Weighted cluster bounds for the infinite-U Hubbard model on the decorated diamond lattice at n = 3/4

Spin-½ electrons move on an infinite three-dimensional lattice with sites A, B, C, D, E and F in each cell, and the operators c are projected so that no site is doubly occupied. Each cell's bonds, with the far end's cell offset in brackets, are A–C, B–C, B–D, B–E, B–F, D–A(1,0,0), E–A(0,1,0), F–A(0,0,1). Coordination numbers are 4 for A and B, and 2 for C, D, E and F.

  H = −Σ_bonds t T_ij,

with T_ij = Σ_σ (c†_iσ c_jσ + h.c.) and n_i = n_i↑ + n_i↓. Here t = 1. There are n = 3/4 electrons per site, or 9/2 per cell, and e is the ground-state energy per site. How well do clusters of 2 to 10 sites bound e from below?

Bounds are rounded outwards (lower ones down, upper ones up), and levels are rounded down unless marked “about”. Unless stated otherwise, gaps and percentages come from the printed numbers.

Single bonds. Sharing each site's terms equally among its bonds writes H − μ Σ n_i, with μ = 2.8, as a sum of two-site operators h.
  8 per cell (1 = A, 2 = C): h = −T_12 − 0.7 n_1 − 1.4 n_2. With N = 0 to 2 electrons the lowest levels are 0, −1.05 − 0.05√449 ≥ −2.1095 and −2.1.
A cell has ⟨Σ n_i⟩ = 4.5, so e ≥ [8 × (−2.1095) + 2.8 × 4.5]/6 ≥ −0.7127.

Upper bounds come from trial states. Uncorrelated sites, filled at random, have energy 0. A Fermi sea with one fixed spin direction on each site (a net spin of 0.38 per site) gives e ≤ −0.5416. Separate rods holding 7/8 of the bonds, in matrix-product states of bond dimension 50, give e ≤ −0.5034. A gap is the distance from a lower bound to −0.5416, relative to the energy 0.5416 gained over the uncorrelated sites.

Anderson's clusters. Averaging a ground state over the lattice's symmetries keeps its energy and gives equivalent terms equal means. The equivalent sites are A ~ B and C ~ D ~ E ~ F. So if a cluster operator h has the same total coefficient, for each type of term, as one cell of H − μ Σ n_i, then 6e − 4.5μ = ⟨h⟩, which is at least the lowest level λ of h over all sectors of particle number and Sᶻ. Each bound has its own best μ, and a cluster's means refer to a mixture of the lowest states of h with the right density. The table gives the lower bound on e when each total is shared equally, and when the shares are optimized. Sites are named by position, so B100 is site B of cell (1,0,0).
row | sites | shape | bonds | largest sector | equal weights | optimized | gap | seconds
(a) | B000 C000 D000 | path | 2 | 6 | −0.7072 | −0.7072 | 31% | <0.1
(b) | A000 B000 C000 | path | 2 | 6 | −0.7072 | −0.7072 | 31% | <0.1
(c) | B000 C000 D000 E000 | star | 3 | 12 | −0.7072 | −0.7072 | 31% | <0.1
(d) | A000 B000 C000 D000 | path | 3 | 12 | −0.7257 | −0.6805 | 26% | <0.1
(e) | B000 C000 D000 E000 F000 | star | 4 | 30 | −0.6679 | −0.6679 | 23% | <0.1
(f) | A000 B000 C000 D000 E000 F000 | tree | 5 | 90 | −0.6685 | −0.6162 | 14% | 0.1
(g) | A000 B000 C000 D000 E000 F000 A001 | tree | 6 | 210 | −0.6656 | −0.6087 | 12% | 0.4
(h) | A000 B000 C000 D000 E000 F000 A001 A010 | tree | 7 | 560 | −0.6473 | −0.6007 | 11% | 0.6
(i) | B011 C011 D011 E011 F011 E101 F110 A111 C111 | tree | 8 | 1680 | −0.6533 | −0.6103 | 13% | 1
(j) | A000 B000 C000 D000 E000 F000 A001 A010 A100 | tree | 8 | 1680 | −0.6189 | −0.5950 | 9.9% | 1
(k) | A011 B011 C011 D011 E011 F011 E101 F110 A111 C111 | tree | 9 | 4200 | −0.6557 | −0.5986 | 11% | 4
With equal weights (d), (f), (i) and (k) each lose to some smaller cluster. Optimized, (f) with 6 sites beats every equal-weight row.

Number the sites as listed, from 1. Row (d) has bonds 13 23 24. Its optimized weights, at μ = 1.6, round to
  h = −2.71 T_13 − 3.26 T_23 − 2.03 T_24 − 0.65 n_1 − 2.55 n_2 − 5.44 n_3 − 0.96 n_4.
With 0, 1, 2, … electrons the lowest levels are about 0.00, −8.40, −11.277, −11.283, −9.60. The proved minimum gives e ≥ [−11.2830 + 1.6 × 4.5]/6 = −0.6805.

Row (f) has bonds 13 23 24 25 26. Its optimized weights, at μ = 1.53, round to
  h = −1.91 T_13 − 2.78 T_23 − 3.31(T_24 + T_25 + T_26)/3 − 0.74 n_1 − 2.32 n_2 − 4.55 n_3 − 1.57(n_4 + n_5 + n_6)/3.
The levels are about 0.00, −7.01, −9.47, −10.32, −10.584, −10.580, −9.18. The proved minimum gives e ≥ [−10.5839 + 1.53 × 4.5]/6 ≥ −0.6165. A separate certificate, not shown, has less rounded coefficients, and its own minimum over all particle numbers gives −0.6162.

Row (j) has bonds 13 23 24 25 26 49 58 67. In its certificate, at μ = 1.77, h is the sum over rows of the coefficient times the average of the operators.
operators | equal share | mean at equal shares (uncertified) | optimized coefficient, rounded
T_ij, total −8:
  T_13, T_49, T_58, T_67 | 1/2 | 0.46 | −2.56
  T_23, T_24, T_25, T_26 | 1/2 | 0.47 | −5.44
n_i on A and B, total −3.54:
  n_1, n_7, n_8, n_9 | 4/5 | 0.71 | −1.3
  n_2 | 1/5 | 0.52 | −2.24
The terms that leave no choice add −7.08(n_3 + n_4 + n_5 + n_6)/4.
The levels are about 0.00, −4.78, −7.36, −9.11, −10.83, −11.31, −11.534, −11.536, −11.530, −10.62. The proved minimum gives e ≥ [−11.5356 + 1.77 × 4.5]/6 = −0.5951. A separate certificate with less rounded coefficients gives −0.5950. Equal weights let ⟨n_1⟩ exceed ⟨n_2⟩ by 0.19, and the optimum brings both to about 0.63.

Reweighting (j) gains 0.0239, or 31% of its gap at equal weights. By the unrounded bounds of separate runs, reweighting only n_i gives 50% of that gain and only T_ij gives under 1%.

Result: −0.5950 ≤ e ≤ −0.5416, a gap of 9.9%. The lower bound comes from the separate certificate for row (j).